The transverse-field Ising model on a 12-site fragment of the face-centred cubic lattice, at Γ = 3

With Pauli matrices on 12 sites, H = C − Γ Σ Xᵢ and C = Σ J ZᵢZⱼ over 21 bonds:
J = 1 on 1–2, 1–5, 1–6, 2–5, 2–6, 3–7, 3–8, 4–5, 4–8, 4–9, 5–6, 5–9, 5–10, 6–10, 7–8, 7–11, 7–12, 8–9, 8–11, 8–12, 11–12
Bound the lowest energy E₀.

Bounds are rounded outwards (lower ones down, upper ones up), and the values g(b) are rounded down before they are summed. Errors come from the printed bounds.

C is least, −11, in 2 configurations, such as {5,6,7,8} down, which frustrates 1–2, 4–9, 5–6, 7–8, 11–12. So −11 − 12×3 = −47 ≤ E₀ ≤ −36, the energy with every X = 1. Give each site half of its bonds' energy, of size at most ½Σ|J|. Xᵢ anticommutes with that, so E₀ ≥ −2×√(3² + 1²) − 6×√(3² + 1.5²) − 2×√(3² + 2²) − 2×√(3² + 3²) ≥ −42.146.

No off-diagonal element is positive, so E₀ ≥ min Hψ/ψ over configurations, for any ψ > 0 (Barta). Take ψ = r^(C/2) with r = 0.868. If flipping site i raises C by 2bᵢ, then Hψ/ψ = Σ g(bᵢ) with g(b) = −b/2 − 3×0.868ᵇ, which is at least −4.284 at b = 6, −3.703 at 4, −3.462 at 3, −3.261 at 2, −3.104 at 1, −3 at 0, −2.957 at −1, −2.982 at −2, −3.088 at −3, −3.285 at −4, −4.015 at −6. The worst configuration at each value of C:
C | configurations | down spins of the worst | Hψ/ψ
−11 | 2 | {5,6,7,8} | 2g(4) + 4g(2) + 6g(1) ≥ −39.074
−9 | 32 | {1,5,6,7,8} | g(4) + g(3) + 4g(2) + 4g(1) + g(0) + g(−1) ≥ −38.582
−7 | 192 | {5,6,8} | g(6) + g(4) + 2g(2) + 4g(1) + g(0) + 2g(−1) + g(−2) ≥ −38.821
−5 | 544 | {1,5,6,8} | g(6) + g(3) + 2g(2) + 2g(1) + 2g(0) + 3g(−1) + g(−2) ≥ −38.329
−3 | 800 | {5,8} | 2g(6) + 2g(1) + 2g(0) + 4g(−1) + 2g(−2) ≥ −38.568
−1 | 752 | {1,7,8} | g(4) + g(3) + 2g(2) + 2g(1) + 3g(−1) + 2g(−2) + g(−4) ≥ −38.015
1 | 584 | {1,2,5,6,7,8,10} | g(4) + 2g(2) + 4g(1) + 2g(−2) + 2g(−3) + g(−4) ≥ −38.066
3 | 416 | {1,2,4,10} | g(3) + 3g(2) + 2g(1) + g(−1) + g(−2) + 2g(−3) + 2g(−4) ≥ −38.138
5 | 316 | {5,6} | g(4) + 2g(2) + 2g(1) + 2g(−1) + g(−2) + 2g(−3) + g(−4) + g(−6) ≥ −38.805
7 | 224 | {1,5,6} | g(3) + 2g(2) + g(0) + 3g(−1) + g(−2) + 2g(−3) + g(−4) + g(−6) ≥ −38.313
9 | 112 | {5} | g(6) + g(0) + 4g(−1) + 2g(−2) + 2g(−3) + g(−4) + g(−6) ≥ −38.552
11 | 64 | {1,10} | g(3) + g(2) + g(0) + g(−1) + 2g(−2) + 4g(−3) + g(−4) + g(−6) ≥ −38.296
13 | 32 | {6} | g(4) + g(0) + 2g(−1) + g(−2) + 4g(−3) + 2g(−4) + g(−6) ≥ −38.536
15 | 16 | {1} | g(3) + g(−1) + 3g(−2) + 4g(−3) + 2g(−4) + g(−6) ≥ −38.302
17 | 8 | {3} | g(2) + 2g(−2) + 6g(−3) + 2g(−4) + g(−6) ≥ −38.338
21 | 2 | {} | 2g(−2) + 6g(−3) + 2g(−4) + 2g(−6) ≥ −39.092
So Barta's bound is E₀ ≥ −39.092.

The eigenvector certifies −37.39173 ≤ E₀ ≤ −37.39172. It has mean X ≈ 0.97, and weight ≈ 0.0028 on the 2 minima of C. Optimized Barta and Rayleigh bounds, with sizes counted after symmetry, and errors from that upper end relative to the 1.39172 that it gains below −36:
  log ψ ∝ C (1 parameter): −39.074 (121%) and −37.376 (1.1%)
  a weight per bond (8 parameters): −38.151 (55%) and −37.381 (0.77%)
  + ZᵢZⱼ at distance 2 (13 parameters, 0.1 s): −37.551 (11%) and −37.39136 (0.026%)
  + all ZᵢZⱼ (22 parameters, 0.2 s): −37.518 (9.1%) and −37.39153 (0.014%)
  + any function of each bᵢ (30 parameters, 0.6 s): −37.410 (1.3%) and −37.39171 (<0.01%)
Minimizing ⟨H⟩ subject only to ⟨O†O⟩ ≥ 0 needs no enumeration. It gives −37.427 (2.5%; 71 moments) with O spanned by 1 and single Paulis, −37.427 (2.5%; 169 moments) with bond ZZ too and −37.39191 (0.014%; 1071 moments, 2 s) with all bond strings.

The two simple lower bounds at other fields, each retuned, with wC shared out among the sites and the rest bounded by C's minimum:
Γ | w | anticommutation ≥ | r | Barta ≥ | E₀ ≤
0.25 | 0.1 | −13.61 | 0.554 | −12.19 | −11.26
1 | 0.35 | −21.39 | 0.732 | −18.11 | −15.38
10 | 1 | −122.05 | 0.9534 | −121.09 | −120.48